Critical couplings of the well e^(−r) − e^(−5r), from Birman–Schwinger traces

In the continuum in three dimensions, H = −∇² − g v(r) (ħ = 1, mass ½), with v(r) = e^(−r) − e^(−5r). Bound states with ℓ = 0 appear at couplings g₁ < g₂ < …. Bound the first two from the sums Tₙ = Σⱼ gⱼ⁻ⁿ, then repeat for v multiplied by e^(−r) and for v multiplied by r.

Bounds are rounded outwards (lower ones down, upper ones up). Percentages come from the printed numbers.

At zero energy the reduced radial function obeys f″ = −g v f. Starting from f(∞) = 1, it is regular when the Jost function D(g) = f(0) vanishes. In f = Σ(−g)ⁿfₙ, with f₀ = 1, each fₙ₊₁ is v fₙ integrated twice from infinity. With D = Σ(−g)ⁿdₙ:

v f₀ = e^(−r) − e^(−5r)
f₁ = e^(−r) − e^(−5r)/25
d₁ = 1 − 1/25 = 24/25 = 0.96
v f₁ = e^(−2r) − 26e^(−6r)/25 + e^(−10r)/25
f₂ = e^(−2r)/4 − 13e^(−6r)/450 + e^(−10r)/2500
d₂ = 1/4 − 13/450 + 1/2500 = 1246/5625 ≈ 0.2215111
v f₂ = e^(−3r)/4 − 251e^(−7r)/900 + 659e^(−11r)/22500 − e^(−15r)/2500
f₃ = e^(−3r)/36 − 251e^(−7r)/44100 + 659e^(−11r)/2722500 − e^(−15r)/562500
d₃ = 1/36 − 251/44100 + 659/2722500 − 1/562500 = 2068336/92640625 ≈ 0.02232645
d₄ ≈ 0.001253410, d₅ ≈ 0.00004474923

Decimals are shown rounded, and later steps use unrounded values. D is the determinant Π(1 − g/gⱼ) of a positive kernel, so T₁ = d₁, T₂ = d₁T₁ − 2d₂, and so on by Newton's identities:

T₂ = 576/625 − 2492/5625 = 2692/5625 ≈ 0.4785778
T₃ = 21536/46875 − 9968/46875 + 6205008/92640625 = 29067232/92640625 ≈ 0.3137633
T₄ ≈ 0.3012128 − 0.1060103 + 0.02143339 − 0.005013640 ≈ 0.2116223
T₅ ≈ 0.1433607

Positivity means Tₙ^(−1/n) < g₁ < Tₙ₋₁/Tₙ. By Bonferroni's inequalities, the first zero of D cut off at order n is a lower bound for odd n and an upper one for even n. A validated node count gives 1.4747940 < g₁ < 1.4747941, and brackets give each printed bound's relative error, from the middle of that interval.

n | Tₙ^(−1/n) | Tₙ₋₁/Tₙ | zero at order n
1 | 1.04 (29%) | none | 1.04 (29%)
2 | 1.445 (2.0%) | 2.01 (36%) | 1.75 (19%)
3 | 1.4716 (0.22%) | 1.526 (3.5%) | 1.462 (0.87%)
4 | 1.47438 (0.028%) | 1.4827 (0.54%) | 1.47549 (0.047%)
5 | 1.474734 (0.0041%) | 1.4762 (0.095%) | 1.474768 (0.0018%)

Four traces also define a 2×2 Ritz problem, (T₁ − gT₂)(T₃ − gT₄) = (T₂ − gT₃)², or g² − 18.72509g + 25.50143 = 0. Its roots G₁ ≈ 1.47865 and G₂ ≈ 17.246 give g₁ ≤ 1.4787, 2.0 times closer than T₃/T₄, and g₂ ≤ 17.25. Taking G₂⁻⁴ ≈ 0.0000113 out of T₄ raises that trace's bound from 1.474380 to g₁ ≥ 1.474400, which removes 4.8% of its error. Taking G₁⁻² ≈ 0.45737 out of T₂ gives g₂ ≥ 6.86, which is 15% below the node count's g₂ ≈ 8.1127.

For v multiplied by e^(−r):
v f₀ = e^(−2r) − e^(−6r)
f₁ = e^(−2r)/4 − e^(−6r)/36
d₁ = 1/4 − 1/36 = 2/9 ≈ 0.2222222
v f₁ = e^(−4r)/4 − 5e^(−8r)/18 + e^(−12r)/36
f₂ = e^(−4r)/64 − 5e^(−8r)/1152 + e^(−12r)/5184
d₂ = 1/64 − 5/1152 + 1/5184 = 119/10368 ≈ 0.01147762
v f₂ = e^(−6r)/64 − 23e^(−10r)/1152 + 47e^(−14r)/10368 − e^(−18r)/5184
f₃ = e^(−6r)/2304 − 23e^(−10r)/115200 + 47e^(−14r)/2032128 − e^(−18r)/1679616
d₃ = 1/2304 − 23/115200 + 47/2032128 − 1/1679616 = 132149/514382400 ≈ 0.0002569081
d₄ ≈ 3.193088×10⁻⁶
T₂ = 4/81 − 119/5184 = 137/5184 ≈ 0.02642747
T₃ = 137/23328 − 119/46656 + 132149/171460800 = 350887/85730400 ≈ 0.004092912
T₄ ≈ 0.0009095360 − 0.0003033245 + 0.00005709069 − 0.00001277235 ≈ 0.0006505298
Then g² − 82.73390g + 479.9090 = 0, so 6.2616 ≤ g₁ ≤ 6.277 and, from T₂, 30.9 ≤ g₂ ≤ 76.5.

For v multiplied by r:
v f₀ = r e^(−r) − r e^(−5r)
f₁ = (2 + r)e^(−r) − (2/125 + r/25)e^(−5r)
d₁ = 2 − 2/125 = 248/125 = 1.984
v f₁ = (2r + r²)e^(−2r) − (252r/125 + 26r²/25)e^(−6r) + (2r/125 + r²/25)e^(−10r)
f₂ = (7/8 + r + r²/4)e^(−2r) − (317/13500 + 254r/3375 + 13r²/450)e^(−6r) + (7/125000 + r/3125 + r²/2500)e^(−10r)
d₂ = 7/8 − 317/13500 + 7/125000 = 359258/421875 ≈ 0.8515745
d₃ ≈ 0.1553266, d₄ ≈ 0.01558944
T₂ = 61504/15625 − 718516/421875 = 942092/421875 ≈ 2.233107
T₃ ≈ 4.430484 − 1.689524 + 0.4659799 ≈ 3.206940
T₄ ≈ 6.362570 − 1.901657 + 0.3081680 − 0.06235775 ≈ 4.706723
Then g² − 9.625035g + 6.083597 = 0, so 0.678928 ≤ g₁ ≤ 0.6802 and, from T₂, 3.74 ≤ g₂ ≤ 8.95.

In these two cases node counts give g₁ ≈ 6.2630 and 0.679025, and g₂ ≈ 36.360 and 4.3614, so g₂/g₁ goes from 5.50 to 5.81 and 6.42. Bargmann's 1/T₁ now falls short of g₁ by 28% and 26%, and T₂^(−1/2) by 1.8% and 1.4%.